Quantum Max Cut on a graph with 7 vertices and 15 edges

On 7 qubits, hᵢⱼ = (1 − SWAPᵢⱼ)/2 projects on a singlet. Bound the top eigenvalue λ of Σ hᵢⱼ over the 15 edges 1–2, 1–3, 2–3, 2–4, 2–5, 2–7, 3–4, 3–5, 3–7, 4–5, 4–6, 4–7, 5–6, 5–7, 6–7.

Bounds are rounded outwards (lower ones down, upper ones up). Percentages come from the printed bounds, and the share of λ that the matching achieves is rounded down.

Any state's score bounds λ from below. A maximum cut, {1,4,5,7} | {2,3,6}, misses 2–3, 4–5, 4–7, 5–7, and scores 11/2 as a product state. Singlets on the matching 2–7, 3–5, 4–6 leave 1/4 on the other edges, and score 3 + 12/4 = 6.

From above, a star of d edges has Σh ≤ (d+1)/2, so the positive parts of 2⟨h⟩ − 1 form a fractional matching. Its dual, yᵢ + yⱼ ≥ 1 with y = 1/2 on every vertex, gives λ ≤ (15 + 3.5)/2 = 9.25.

Squares of Hermitian operators are nonnegative, and expand by h² = h and {hᵢⱼ, hᵢₖ} = (hᵢⱼ + hᵢₖ − hⱼₖ)/2. Images are under the 12 symmetries generated by (5 7), (4 5) and (2 3).
  (3 − 2(h₁₂ + h₁₃))² = 9 − 6(h₁₂ + h₁₃) − 2h₂₃, weight 24
  (10 − 5h₁₂ − 6h₂₃ − 4(h₂₄ + h₂₅ + h₂₇))² = 100 − 30h₁₂ − 33h₂₃ − 26(h₂₄ + h₂₅ + h₂₇) − 15h₁₃ − 10(h₁₄ + h₁₅ + h₁₇) − 12(h₃₄ + h₃₅ + h₃₇) − 8(h₄₅ + h₄₇ + h₅₇), weight 12, 2 images
  (10 − 4(h₂₄ + h₃₄) − 5(h₄₅ + h₄₆ + h₄₇))² = 100 − 26(h₂₄ + h₃₄) − 30(h₄₅ + h₄₆ + h₄₇) − 8h₂₃ − 10(h₂₅ + h₂₆ + h₂₇ + h₃₅ + h₃₆ + h₃₇) − 12.5(h₅₆ + h₅₇ + h₆₇), weight 5, 3 images
  (7 − 4(h₄₆ + h₅₆ + h₆₇))² = 49 − 24(h₄₆ + h₅₆ + h₆₇) − 8(h₄₅ + h₄₇ + h₅₇), weight 17
The weighted sum is ≥ 0, with constant 24×9 + 2×12×100 + 3×5×100 + 17×49 = 4949. Dropping non-edges, each coefficient of −h should reach 686:
  1–2, 1–3: 24×6 + 12×30 + 12×15 = 684, short by 2 each
  2–3: 24×2 + 2×12×33 + 3×5×8 = 960
  2–4, 2–5, 2–7, 3–4, 3–5, 3–7: 12×26 + 12×12 + 5×26 + 2×5×10 = 686
  4–5, 4–7, 5–7: 2×12×8 + 2×5×30 + 5×12.5 + 17×8 = 690.5
  4–6, 5–6, 6–7: 5×30 + 2×5×12.5 + 17×24 = 683, short by 3 each
Since h ≤ 1, λ ≤ (4949 + 13)/686 < 7.2333.

Diagonalization certifies 6.95251 ≤ λ ≤ 6.95252. Measured from the lower end, the stars are 33% off and these squares 4.0%. At level k of a hierarchy, a semidefinite program finds the best sum of squares of degree-k polynomials in Paulis or swaps:
  Pauli level 1 (8 moments): λ ≤ 9.0001, 29% off
  swap level 1 (28 moments): λ ≤ 6.9966, 0.63% off
  Pauli level 2 (28 moments): λ ≤ 6.9705, 0.26% off
  swap level 2 (44 moments, 0.1 s): λ ≤ 6.95252, <0.001% off

Uncertified ⟨h⟩ at swap level 1 (in brackets, the top eigenstate), for one edge of each symmetry class: 0.69 (0.64) on 1–2, 0.0003 (0.00) on 2–3, 0.57 (0.62) on 2–4, 0.11 (0.00) on 4–5, 0.63 (0.66) on 4–6. The relaxation puts 7.647 on the 21 pairs within {1…7}, where a total spin ≥ 1/2 allows (7 − 1)(7 + 3)/8 = 7.5. That constraint alone gives 6.95263, closing over 99% of the gap.

Total spin 7/2 scores 0. For each lower total spin S, the top eigenvalue, and its bound from swap level 1 with ⟨hS²⟩ = S(S+1)⟨h⟩ imposed:
  S = 5/2, irrep [6,1], dimension 7 − 1 = 6: x/2 ≈ 3.301, where x³ − 12x² + 42x − 42 = 0; bound 3.301
  S = 3/2, irrep [5,2], dimension 21 − 7 = 14: x/2 ≈ 5.610, where x⁴ − 32x³ + 372x² − 1852x + 3300 = 0; bound 5.614
  S = 1/2, irrep [4,3], dimension 35 − 21 = 14: x/2 ≈ 6.953, where x³ − 32x² + 330x − 1090 = 0; bound 6.953
Only S = 1/2 has a bound reaching λ.

By the printed squares alone, the matching achieves 6/7.2333 ≥ 82.9% of λ.